Four electrons in a row of four wells, in one dimension

Four electrons (ħ = m = 1) move in the continuum on the whole line, in the potential v(x) = −5.5/cosh²((x + 3)/0.75) − 6/cosh²((x + 1)/0.75) − 5/cosh²((x − 1)/0.75) − 5/cosh²((x − 3)/0.75). They have the softened Coulomb repulsion w(r) = 1/√(r² + 0.0625). E is the lowest singlet, and E′ the lowest triplet.

Bounds, including those on v, orbital energies and Onsager's cost, are rounded outwards (lower ones down, upper ones up). Gaps come from the printed numbers.

Cutting the line at ±7 with Neumann conditions can only lower E, and v ≥ −0.001 outside. With one, two, three or four electrons out there, their repulsion dropped and the rest bounded as below, the energy is at least −11.042 − 0.001 = −11.043, −7.951 − 2 × 0.001 = −7.953, −4.512 − 3 × 0.001 = −4.515 or −4 × 0.001 = −0.004. So a lower bound for |x| < 7 holds on the whole line, up to −11.043.

Inside the cuts, orbitals 1 to 4 have energies of at least −4.512, −3.892, −3.740, −3.367. Dropping w gives E ≥ −2 × 4.512 − 2 × 3.892 = −16.808.

Onsager: w is positive definite, so the four electrons with countercharges 0.7, 0.8, 0.6 and 0.6 at −3, −1, 1 and 3 have energy ≥ 0, self-terms included. In place of their repulsion, v gains 0.7w(|x + 3|) + 0.8w(|x + 1|) + 0.6w(|x − 1|) + 0.6w(|x − 3|), at a cost of ½(4 + 0.7² + 0.8² + 0.6² + 0.6²)w(0) + 1.4w(2) + 0.9w(4) + 0.42w(6) ≤ 12.690. The new levels inside the cuts give E ≥ −2 × 1.798 − 2 × 1.529 − 12.690 = −19.344, worse than dropping w.

A preliminary trial state gives E ≤ −13.25. Bazley's inequality w ≥ P[P(w + c)⁻¹P]⁻¹P − c holds for any projection P and shift c > 0. If P keeps the orbital products with energy under the cutoff −13.25 + 6c, all others stay at or above −13.25, and a finite matrix gives the bound. Projected singly, the pairs in the orbitals (1,1,2,2), even or odd under exchange, would trade means for harmonic means:
pair | number | ⟨w⟩ | 1/⟨1/(w + 0.2)⟩ − 0.2
(1,1) even | 1 | 1.932 | 1.332
(1,2) odd | 3 | 0.739 − 0.186 ≈ 0.553 | 0.492
(1,2) even | 1 | 0.739 + 0.186 ≈ 0.925 | 0.632
(2,2) even | 1 | 1.591 | 0.775
First order is about −16.808 + 1.932 + 3 × 0.553 + 0.925 + 1.591 ≈ −10.701. The cutoff −12.05 keeps 92 singlets and gives −13.326. The best trial state's main configurations in the first eight orbitals have these uncertified weights.
orbitals | energy | in that matrix's lowest state | in the best trial state
(1,2,3,3) | −4.512 − 3.892 − 2 × 3.740 = −15.884 | 0.2742 | 0.2957
(1,2,3,4) | −4.512 − 3.892 − 3.740 − 3.367 = −15.511 | 0.1441 | 0.1472
(1,1,2,3) | −2 × 4.512 − 3.892 − 3.740 = −16.656 | 0.1671 | 0.1297
(1,1,2,4) | −2 × 4.512 − 3.892 − 3.367 = −16.283 | 0.1583 | 0.1250
(1,2,4,4) | −4.512 − 3.892 − 2 × 3.367 = −15.138 | 0.0898 | 0.1122
(1,1,3,3) | −2 × 4.512 − 2 × 3.740 = −16.504 | 0.0275 | 0.0335
(1,1,4,4) | −2 × 4.512 − 2 × 3.367 = −15.758 | 0.0243 | 0.0291
all others | – | 0.1147 | 0.1276

Rayleigh–Ritz with walls at ±7 gives upper bounds, and gaps are relative to w's effect, 3.53.
c | cutoff | Neumann states | lower | upper | gap | time
0.2 | −12.05 | 92 | −13.326 | −13.259 | 1.9% | 90 ms
0.5 | −10.25 | 233 | −13.302 | −13.272 | 0.85% | 0.15 s
1 | −7.25 | 755 | −13.290 | −13.276 | 0.40% | 0.50 s
With fewer states, Neumann cuts at ±4 give −13.573 inside and −12.597 outside, and walls there give −13.015. Neumann cuts at ±5 give −13.297 inside and −11.149 outside, and walls there give −13.272. Altogether −13.290 ≤ E ≤ −13.276.

The same method encloses the other states.
state | bound without w (inside the cuts) | main orbitals and weight | lower | upper | minus E
lowest triplet | −16.656 | (1,2,3,4), 37% | −13.255 | −13.242 | [0.021, 0.048]
lowest quintet | −15.511 | (1,2,3,4), 98% | −13.1250 | −13.1232 | [0.1510, 0.1668]
The ratio of the quintet's excitation energy to the triplet's lies in [3.1, 8.0].

Other repulsions give:
w | E | E′ − E
0.1/√(r² + 0.0625) | [−16.2690, −16.2634] | [0.0516, 0.0621]
0.25/√(r² + 0.0625) | [−15.619, −15.598] | [0.009, 0.051]
0.5/√(r² + 0.0625) | [−14.699, −14.671] | [0.005, 0.064]
1.5/√(r² + 0.0625) | [−12.0580, −12.0484] | [0.0084, 0.0340]